Where the heavier nuclei go in HeH₄⁵⁺ as a piece of the face-centred cubic lattice

Sites 1–5 are fixed at (0,1,1), (1,0,1), (2,1,1), (2,2,0) and (3,2,1), in units of 1.8/√2. Arrangement I has He on 1; II has He on 2; III has He on 3; IV has He on 4; V has He on 5. The other sites hold protons. An electron in ℝ³ has H = −½Δ − Σ Zᵢ/rᵢ in atomic units, Zᵢ being the 5 charges and rᵢ its distances to them. How do I, II, III, IV and V rank by the ground energy E, and by E + U with the nuclear repulsion U?

Bounds are rounded outwards (lower ones down, upper ones up). Differences and the percentage come from the printed bounds.

First, each one's point group, its repulsion, and the upper bound from an atomic orbital exp(−Zᵢrᵢ) on the best site:
I (C₁): U = 6/1.8 + 2/√6.48 + 3/√9.72 + 1/3.6 + 2/√16.2 is in [5.85593, 5.85594]. Site 1 feels the potential 1/1.8 + 1/2.55 + 1/3.12 + 1/4.02 ≈ 1.52, and gives E ≤ −3.51.
II (C₁): U = 7/1.8 + 1/√6.48 + 3/√9.72 + 2/3.6 + 1/√16.2 is in [6.04798, 6.04799]. Site 2 feels the potential 2/1.8 + 1/3.12 + 1/3.6 ≈ 1.71, and gives E ≤ −3.70.
III (C₁): U = 8/1.8 + 2/√6.48 + 2/√9.72 + 1/3.6 + 1/√16.2 is in [6.39784, 6.39785]. Site 3 feels the potential 3/1.8 + 1/2.55 ≈ 2.06, and gives E ≤ −4.05.
IV (C₁): U = 7/1.8 + 1/√6.48 + 4/√9.72 + 1/3.6 + 1/√16.2 is in [6.09095, 6.09096]. Site 4 feels the potential 2/1.8 + 2/3.12 ≈ 1.75, and gives E ≤ −3.74.
V (C₁): U = 7/1.8 + 1/√6.48 + 2/√9.72 + 2/3.6 + 2/√16.2 is in [5.97568, 5.97569]. Site 5 feels the potential 2/1.8 + 1/3.6 + 1/4.02 ≈ 1.64, and gives E ≤ −3.63.

By Lieb's monotonicity theorem, E can't fall if none of the 10 distances shrinks. No matching of equal nuclei does that for any two of I, II, III, IV and V.

Write E = −k²/2. Relative to −½Δ + k²/2, each k/rᵢ has the eigenvalue 1/n on the nth shell of Sturmians (hydrogen orbitals with exponent k) about its site. Raising these to 1/(N+1) past shell N can only strengthen the attraction, and dropping them only weaken it, so finite matrices enclose E (Birman–Schwinger). The table has these enclosures, and how many of the 10 pairs they order.
N | I | II | III | IV | V | by E | by E+U | time
2 | [−5.57, −2.34] | [−5.57, −2.47] | [−5.58, −2.63] | [−5.57, −2.53] | [−5.57, −2.51] | 0 | 0 | 0.2 s
4 | [−4.09, −3.05] | [−4.20, −3.26] | [−4.34, −3.65] | [−4.21, −3.32] | [−4.20, −3.20] | 0 | 0 | 0.3 s
6 | [−3.75, −3.35] | [−3.91, −3.57] | [−4.17, −3.96] | [−3.95, −3.65] | [−3.88, −3.49] | 4 | 0 | 1.0 s
9 | [−3.64, −3.49] | [−3.82, −3.70] | [−4.111, −4.040] | [−3.863, −3.764] | [−3.78, −3.64] | 6 | 0 | 11 s

N = 9 leaves open I/V, II/IV, II/V, IV/V in E, and I/II, I/III, I/IV, I/V, II/III, II/IV, II/V, III/IV, III/V, IV/V in E + U. The ground state is invariant under its point group, and the same shells give a floor ρ under the second invariant level. So an invariant Gaussian trial function with variance σ² has Temple's E ≥ ⟨H⟩ − σ²/(ρ − ⟨H⟩).
I: 565 functions (27 s) give E ≤ ⟨H⟩ ≤ −3.577561 and σ² ≤ 0.000126; with ρ = −2.96, E(I) ≥ −3.577561 − 0.000126/0.617561 ≥ −3.57777.
II: 565 functions (24 s) give E ≤ ⟨H⟩ ≤ −3.768848 and σ² ≤ 0.000125; with ρ = −2.95, E(II) ≥ −3.768848 − 0.000125/0.818848 ≥ −3.76901.
III: 565 functions (27 s) give E ≤ ⟨H⟩ ≤ −4.082639 and σ² ≤ 0.000181; with ρ = −2.79, E(III) ≥ −4.082639 − 0.000181/1.292639 ≥ −4.08278.
IV: 565 functions (22 s) give E ≤ ⟨H⟩ ≤ −3.823031 and σ² ≤ 0.000125; with ρ = −2.9, E(IV) ≥ −3.823031 − 0.000125/0.923031 ≥ −3.82317.
V: 565 functions (25 s) give E ≤ ⟨H⟩ ≤ −3.722913 and σ² ≤ 0.000123; with ρ = −2.92, E(V) ≥ −3.722913 − 0.000123/0.802913 ≥ −3.72307.

With the best bounds above, the differences in E are IV − III in [0.25946, 0.25975], II − IV in [0.05402, 0.05433], V − II in [0.04577, 0.04610] and I − V in [0.14514, 0.14551]. So III < IV < II < V < I. The widest enclosure is 0.041% of the least difference between III and I, 0.504869. The differences in E + U are IV − V in [0.01500, 0.01532], I − IV in [0.01023, 0.01060], II − I in [0.00059, 0.00099] and III − II in [0.03591, 0.03625]. So V < IV < I < II < III. IV beats I, IV beats II and V beats I in spite of more repulsion.